Conditions for an energy difference from 2-RDM bounds: 8 electrons in 6 orbitals of the anion CO[CH-]Cl

The anion C₂H₄ClO⁻ (SMILES CO[CH-]Cl, with its heavy atoms numbered from the left). Bond lengths in Å: C3–Cl 1.95; C3–H8 1.13. We keep 8 electrons in 6 localized RHF/cc-pVDZ orbitals, and freeze the other 34. Filled in the mean field: 1 = σ(C3–H8), 2 = σ(C3–Cl), 3 = p(O), 4 = sp(C3). Empty: 5 = σ*(C3–Cl), 6 = σ*(C3–H8).

H = Σ h_pq E_pq + ½ Σ (pq|rs)(E_pq E_rs − δ_qr E_ps), where E_pq = a_p†a_q + b_p†b_q, and a and b annihilate up and down electrons. Our bounds are for this finite model, defined by these rounded integrals, with h_pq = h_qp, (pq|rs) = (qp|rs) = (rs|pq) and all others zero. Repulsion integrals under 12 were replaced by their mean field. All energies are in millihartree.
h11 = −3185, h22 = −2824, h33 = −2742, h44 = −2897, h55 = −2678, h66 = −2404, h12 = −119, h13 = 37, h14 = −150, h15 = −38, h16 = −389, h23 = −126, h24 = −135, h25 = −402, h26 = −56, h34 = 4, h35 = −83, h45 = −37, h46 = −27, h56 = 5
(11|11) = 691, (11|22) = 330, (11|33) = 288, (11|44) = 414, (11|55) = 440, (11|66) = 625, (22|22) = 582, (22|33) = 252, (22|44) = 344, (22|55) = 450, (22|66) = 333, (33|33) = 737, (33|44) = 301, (33|55) = 332, (33|66) = 301, (44|44) = 633, (44|55) = 491, (44|66) = 444, (55|55) = 546, (55|66) = 457, (66|66) = 617
(14|14) = 20, (15|15) = 29, (16|16) = 153, (24|24) = 14, (25|25) = 97, (35|35) = 27, (45|45) = 55, (46|46) = 32, (56|56) = 29
(11|14) = 13, (11|23) = 15, (11|25) = 88, (11|26) = 28, (11|35) = 28, (11|36) = −14, (11|45) = −14, (11|46) = 42, (22|12) = 22, (22|15) = 31, (22|16) = 54, (22|24) = 22, (22|25) = −40, (22|35) = 30, (22|45) = 48, (22|56) = 28, (33|15) = −12, (33|16) = 45, (33|25) = 49, (33|35) = −85, (33|36) = 27, (33|45) = −15, (33|46) = −14, (33|56) = −19, (44|14) = 26, (44|16) = 103, (44|23) = 17, (44|24) = 16, (44|25) = 104, (44|35) = 32, (44|46) = −13, (44|56) = −20, (55|12) = 15, (55|14) = 16, (55|16) = 111, (55|23) = 15, (55|24) = 19, (55|25) = 81, (55|35) = 35, (55|45) = 19, (66|16) = 15, (66|23) = 16, (66|25) = 95, (66|26) = 25, (66|35) = 28, (66|36) = −14, (66|46) = 28
(12|15) = 14, (12|56) = 13, (14|16) = 16, (14|46) = 17, (15|45) = 20, (15|56) = 26, (16|25) = 37, (23|25) = 13, (24|45) = 24, (25|26) = 13, (45|56) = 16

Let Δ be the energy of the lowest doublet with 9 electrons less that of the lowest singlet with 8, which is the energy of attaching an electron within these orbitals. The difference of two lower bounds only estimates Δ. A rigorous window takes each lower bound against the other state's upper bound, so its width is the sum of the two gaps. Which conditions narrow it? The variational 2-RDM (two-electron reduced density matrix) lower bound, or bootstrap, is a semidefinite program. Its unknowns are the one- and two-body moments (expectation values), and it minimizes ⟨H⟩ under conditions that the true state meets. The moments that it finds, the minimizer, need not be those of any state. They can be taken real, and averaged over spin rotations. For an open shell, averaging over rotations makes the program smaller but the bound weaker. We start with the sum rules ⟨N⟩ = 8, ⟨E_pq N⟩ = 8⟨E_pq⟩ and ⟨S²⟩ = 0 for the singlet, or ⟨N⟩ = 9, ⟨E_pq N⟩ = 9⟨E_pq⟩ and ⟨S²⟩ = ¾ for the doublet, and with ⟨O†O⟩ ≥ 0 for every O that removes two electrons (the P condition), adds two (Q) or moves one (G). At each step we try further conditions, going on to larger ones, up to a limit, if none gains much. We shortlist them by their results, and from that list keep for both states the cheapest that narrows the window at least half as much as the best. Where a cost differs between the states we give the larger.

For orbital 1, say, α1 = a1†a1, β1 = b1†b1, α1′ = 1 − α1, n1 = E11, m1 = 2 − n1, q1 = n1 − 1, S1 is its spin, and z1, s1 and d1 project on zero, single and double occupation. Numbers are computed in floating point unless they are called proved. Proved bounds are rounded outwards. Unproved energies and gains can be off by 1 in their last digit, as we round them so that they add up. Working uses the printed numbers, an expectation value given without working uses the unrounded moments, and a 0 may be a small number rounded.

The upper bounds come from trial states. Their main configurations are given as the number of electrons in each orbital, with their weights rounded down.
With 8 electrons, the lowest singlet eigenvector is at −13034.820, with 222200 97.8%, 022202 0.83%, 202220 0.49%, 222020 0.42%, 112211 0.15%, 222002 0.04%.
With 9 electrons, the lowest doublet eigenvector is at −12511.344, with 222210 95.1%, 122211 1.5%, 222201 1.0%, 212220 1.0%, 022212 0.60%, 222120 0.21%.
They put Δ at 523.476.

Step 1. P, Q and G leave gaps of 1.726 and 1.408. So the difference of the two lower bounds has an error of +0.318, and the window on Δ has width 3.134.

We look at the singlet. We show a few of the moments, rounded, in units of 10⁻⁴. We mostly pick ones that differ a lot from the trial state's, or that a test below depends on.
moment | meaning | trial state | minimizer
m1m4 | holes in σ(C3–H8) times holes in sp(C3) | 8 | 102
m1n5 | holes in σ(C3–H8) times electrons in σ*(C3–Cl) | 37 | 147
m1n6 | holes in σ(C3–H8) times electrons in σ*(C3–H8) | 359 | 404
n5n6 | electrons in σ*(C3–Cl) times electrons in σ*(C3–H8) | 22 | 146
E41² | a pair from σ(C3–H8) to sp(C3) | 57 | 96
E51² | a pair from σ(C3–H8) to σ*(C3–Cl) | −306 | −578
E61² | a pair from σ(C3–H8) to σ*(C3–H8) | −1825 | −1886
Against the trial state, the minimizer changes the terms of H that move no electrons by +2.47. Among the others, it saves most on moving a pair from σ(C3–H8) to σ*(C3–H8) (−0.93), then a pair from σ(C3–H8) to σ*(C3–Cl) (−0.79), then a pair from sp(C3) to σ*(C3–H8) (−0.63).
With K = n5 + n6 electrons excited, ⟨K(K − 1)⟩/⟨K⟩ would be 1 for double excitations alone. It is 1.02 in the trial state and 1.53 in the minimizer, whose excitations come in larger bunches.

To find the numbered tests, we scan thousands of simple inequalities at the minimizer, and pick a few that it breaks, favouring short ones with a large estimated gain.

Erdahl's T1 condition is ⟨O†O + OO†⟩ ≥ 0 for any sum O of products of three annihilators. The three-body terms cancel.
(1) This tests the amplitude for moving a pair from σ(C3–H8) to sp(C3) with the T1 operators u = a1b1a6 and v = a4b4a6, writing (u,v) for ⟨u†v + vu†⟩.
(u,u) = ⟨α1β1α6 + α1′β1′α6′⟩ = ⟨½ n6 + z1 − ½ m1n6⟩ = ½(212) + 98 − ½(404) = 2
(v,v) = ⟨α4β4α6 + α4′β4′α6′⟩ = ⟨½ n6 + z4 − ½ m4n6⟩ = ½(212) + 62 − ½(107) = 114.5
(u,v) = ⟨a4†b4†b1a1⟩ = ⟨½ E41²⟩ = ½(96) = 48
For O = 4u − v, (O,O) = 16(2) + 114.5 − 8(48) = −237.5, which is impossible. The trial state gives 28.6.

We look at the doublet.
moment | meaning | trial state | minimizer
d6 | σ*(C3–H8) doubly occupied | 69 | 85
z1 | σ(C3–H8) empty | 62 | 67
S1·S5 | spin correlation of σ(C3–H8) and σ*(C3–Cl) | 34 | 55
E61 | an electron from σ(C3–H8) to σ*(C3–H8) | −1517 | −1513
E61E52 | electrons from σ(C3–H8) to σ*(C3–H8) and from σ(C3–Cl) to σ*(C3–Cl) | −183 | −292
Against the trial state, the minimizer changes the terms of H that move no electrons by +1.37. Among the others, it saves most on moving an electron from σ(C3–H8) to σ*(C3–H8) (−1.01), then two electrons from σ(C3–H8) and σ(C3–Cl) to σ*(C3–Cl) and σ*(C3–H8) (−0.81), then a pair from σ(C3–H8) to σ*(C3–H8) (−0.68).

(2) W = 3 S1·S6 − 5 S1·S5 vanishes unless σ(C3–H8) has an unpaired electron. If only orbital 6 has one too, W ≥ −9/4, and if only 5 has, W ≥ −5/4. If both have, W is −½ in the quartet and −3 or 4 in the doublets. So W ≥ −3 s1.
⟨3 s1 + 3 S1·S6 − 5 S1·S5⟩ = 3(161) + 3(−106) − 5(55) = −110, which is impossible. The trial state gives 7.2.

T2 is like T1, but for products of a creator followed by two annihilators. Braces limit O to some orbitals. Three sets in braces give the orbitals for each of O's three factors. Doublet or quartet limits O to that spin. We can ask that a few orbitals have a positive reduced density matrix, with only the electron numbers and spins that the other orbitals can complete. Its higher moments are new unknowns, shared with any other condition on those orbitals.
A condition's cost is its number of Lagrange multipliers: one for an equation or inequality, and r(r + 1)/2 for each spin block with r rows, which makes 2034 for P, Q and G. Its gain is the rise in the bound when we add it and solve again.
To search for good orbitals for a type of condition, we estimate the gains of many choices for one state, solve with up to three of the most promising, and list the best for that state. Other candidates may just take the orbitals of a numbered test. In all we solve with 14 conditions, and list 8.
condition | cost | singlet's gain | doublet's gain | error | width
(2) alone | 1 | 0.000 | 0.098 | +0.416 | 3.036
T1 on {1,4,6} | 37 | 0.564 | 0.002 | −0.244 | 2.568
T2 on {1,4}†{6}{1,4} | 46 | 0.779 | 0.000 | −0.461 | 2.355
density matrix of {1,4,6} | 91 | 0.990 | 0.266 | −0.406 | 1.878
(1) for every choice of orbitals | 120 | 0.466 | 0.000 | −0.148 | 2.668
T1 on {1,4}{1,6}{4,5,6} | 130 | 0.603 | 0.244 | −0.041 | 2.287
quartet T2 on {1,4,5,6} | 300 | 1.108 | 0.495 | −0.295 | 1.531
quartet T2 on {1,4,5,6}†{1,5,6}{2,5,6} | 300 | 0.762 | 0.392 | −0.052 | 1.980
We keep the density matrix of {1,4,6}, and the gaps become 0.736 and 1.142. The window is narrower, but the two errors cancel less well than before.

Step 2. The doublet has the larger gap.
moment | meaning | trial state | minimizer
d6 | σ*(C3–H8) doubly occupied | 69 | 87
z1 | σ(C3–H8) empty | 62 | 72
m1n6 | holes in σ(C3–H8) times electrons in σ*(C3–H8) | 413 | 445
S1·S5 | spin correlation of σ(C3–H8) and σ*(C3–Cl) | 34 | 55
E61² | a pair from σ(C3–H8) to σ*(C3–H8) | −1544 | −1594

The negative eigenvalues of the whole T1 matrix, over spin orbitals, add up to −89 in those units, with most weight on products of the orbitals 156 (59%), 166 (10%), 155 (9%) and 255 (5%). Those of T2 add up to −556, led by 6†56 (17%), 1†15 (13%), 6†16 (13%) and 1†16 (10%).

(3) W = 2 S1·S6 − S1·S5 vanishes unless σ(C3–H8) has an unpaired electron. If only orbital 6 has one too, W ≥ −3/2, and if only 5 has, W ≥ −¼. If both have, W is ¼ in the quartet and −¼ ± ½√7 in the doublets. So, rounding down, W ≥ −(13/8) s1.
⟨(13/8) s1 + 2 S1·S6 − S1·S5⟩ = (13/8)(151) + 2(−106) − 55 ≈ −21.6, which is impossible. The trial state gives 22.

(4) This tests the spins and occupations of σ(C3–H8), σ*(C3–Cl) and σ*(C3–H8) with the T1 operators u = a1b5a6, v = b1a5a6 and w = a1a5b6.
(u,u) = ⟨α1β5α6 + α1′β5′α6′⟩ = ⟨¼ m1 + ¼ n6 − ¼ m1q5 − ¼ m1n6 + ¼ q5n6 − ⅓ S1·S5 + ⅓ S1·S6 − ⅓ S5·S6⟩ = 8
(v,v) = ⟨β1α5α6 + β1′α5′α6′⟩ = ⟨¼ m1 + ¼ n6 − ¼ m1q5 − ¼ m1n6 + ¼ q5n6 − ⅓ S1·S5 − ⅓ S1·S6 + ⅓ S5·S6⟩ = 45
(w,w) = ⟨α1α5β6 + α1′α5′β6′⟩ = ⟨¼ m1 + ¼ n6 − ¼ m1q5 − ¼ m1n6 + ¼ q5n6 + ⅓ S1·S5 − ⅓ S1·S6 − ⅓ S5·S6⟩ = 115
(u,v) = ⟨−a1†b5†b1a5⟩ = ⟨⅔ S1·S5⟩ = 37
(u,w) = ⟨−a5†b6†b5a6⟩ = ⟨⅔ S5·S6⟩ = −34
(v,w) = ⟨−a1†b6†b1a6⟩ = ⟨⅔ S1·S6⟩ = −70
For O = 4u − 3v − w, (O,O) = 16(8) + 9(45) + 115 − 24(37) − 8(−34) + 6(−70) = −388, which is impossible. The trial state gives 194.

We solve with 13 conditions, and list 8.
condition | cost | singlet's gain | doublet's gain | error | width
(4) with any coefficients | 6 | 0.000 | 0.079 | −0.327 | 1.799
T1 on {5}{1,6}{1,4,5,6} | 61 | 0.000 | 0.526 | +0.120 | 1.352
density matrix of {1,5,6} | 91 | 0.108 | 0.974 | +0.460 | 0.796
(4) for every choice of orbitals | 120 | 0.000 | 0.079 | −0.327 | 1.799
(3) for every choice of orbitals | 120 | 0.000 | 0.044 | −0.362 | 1.834
quartet T2 on {1,5,6}†{1,5,6}{4,5,6} | 171 | 0.098 | 0.457 | −0.047 | 1.323
T2 on {1,5,6}†{1,6}{5,6} | 276 | 0.017 | 0.783 | +0.360 | 1.078
T1 on {1,4}{5,6}{1,2,4,5,6} | 336 | 0.086 | 0.318 | −0.174 | 1.474
We keep the density matrix of {1,5,6}, and the gaps become 0.628 and 0.168. The window is narrower, but the two errors cancel less well than before.

Step 3. The singlet has the larger gap.
moment | meaning | trial state | minimizer
m1n5 | holes in σ(C3–H8) times electrons in σ*(C3–Cl) | 37 | 64
m2n6 | holes in σ(C3–Cl) times electrons in σ*(C3–H8) | 23 | 44
n5n6 | electrons in σ*(C3–Cl) times electrons in σ*(C3–H8) | 22 | 62
E61² | a pair from σ(C3–H8) to σ*(C3–H8) | −1825 | −1849
E61E52 | electrons from σ(C3–H8) to σ*(C3–H8) and from σ(C3–Cl) to σ*(C3–Cl) | −775 | −835
⟨K(K − 1)⟩/⟨K⟩ is 1.19, against 1.02 in the trial state.

T2′ extends T2 by letting each of its two squares add its own single annihilators, on any of the same orbitals, to O.
We solve with 25 conditions, and list 10.
condition | cost | singlet's gain | doublet's gain | error | width
T2 on {1,2} | 39 | 0.000 | 0.000 | +0.460 | 0.796
T1 on {1,4,5,6} | 220 | 0.047 | 0.003 | +0.416 | 0.746
density matrices of {1,2,4}, {1,2,6} and {2,4,5} | 273 | 0.128 | 0.032 | +0.364 | 0.636
quartet T2 on {1,2,5,6} | 300 | 0.141 | 0.001 | +0.320 | 0.654
quartet T2 on {1,2,4,5}†{1,4,6}{2,4,6} | 300 | 0.147 | 0.001 | +0.314 | 0.648
T1 on {1,4}{1,4,6}{2,4,5,6} | 328 | 0.052 | 0.003 | +0.411 | 0.741
T2′ on {1,2,4} | 606 | 0.034 | 0.000 | +0.426 | 0.762
T2′ on {1,2,5,6}†{6}{1,2,5,6} | 744 | 0.042 | 0.007 | +0.425 | 0.747
T1 on {1,2,4,5,6} | 875 | 0.222 | 0.029 | +0.267 | 0.545
quartet T2 on {1,2,4,5,6} | 1275 | 0.480 | 0.051 | +0.031 | 0.265
We keep quartet T2 on {1,2,4,5,6}, and the gaps become 0.148 and 0.117.

For comparison, P, Q and G would leave 0.380 and 0.762 with all of T1 at a cost of 2695, or 0.006 and 0.000 with all of T2′ at a cost of 30201.

For the member of the multiplet with Sz = S, which S₊ annihilates, instead of the average over rotations, P, Q and G alone would cost 5772 and leave an energy gap of 0.022 for the doublet.

For the conditions that we kept, the Lagrange multipliers write H as a constant plus terms with nonnegative expectation values (a sum-of-squares certificate, too long to print). Rounding them and the trial states, checking in exact arithmetic and rounding the result outwards proves −13034.969 ≤ E(singlet) ≤ −13034.820 and −12511.462 ≤ E(doublet) ≤ −12511.344.
So 523.358 ≤ Δ ≤ 523.625.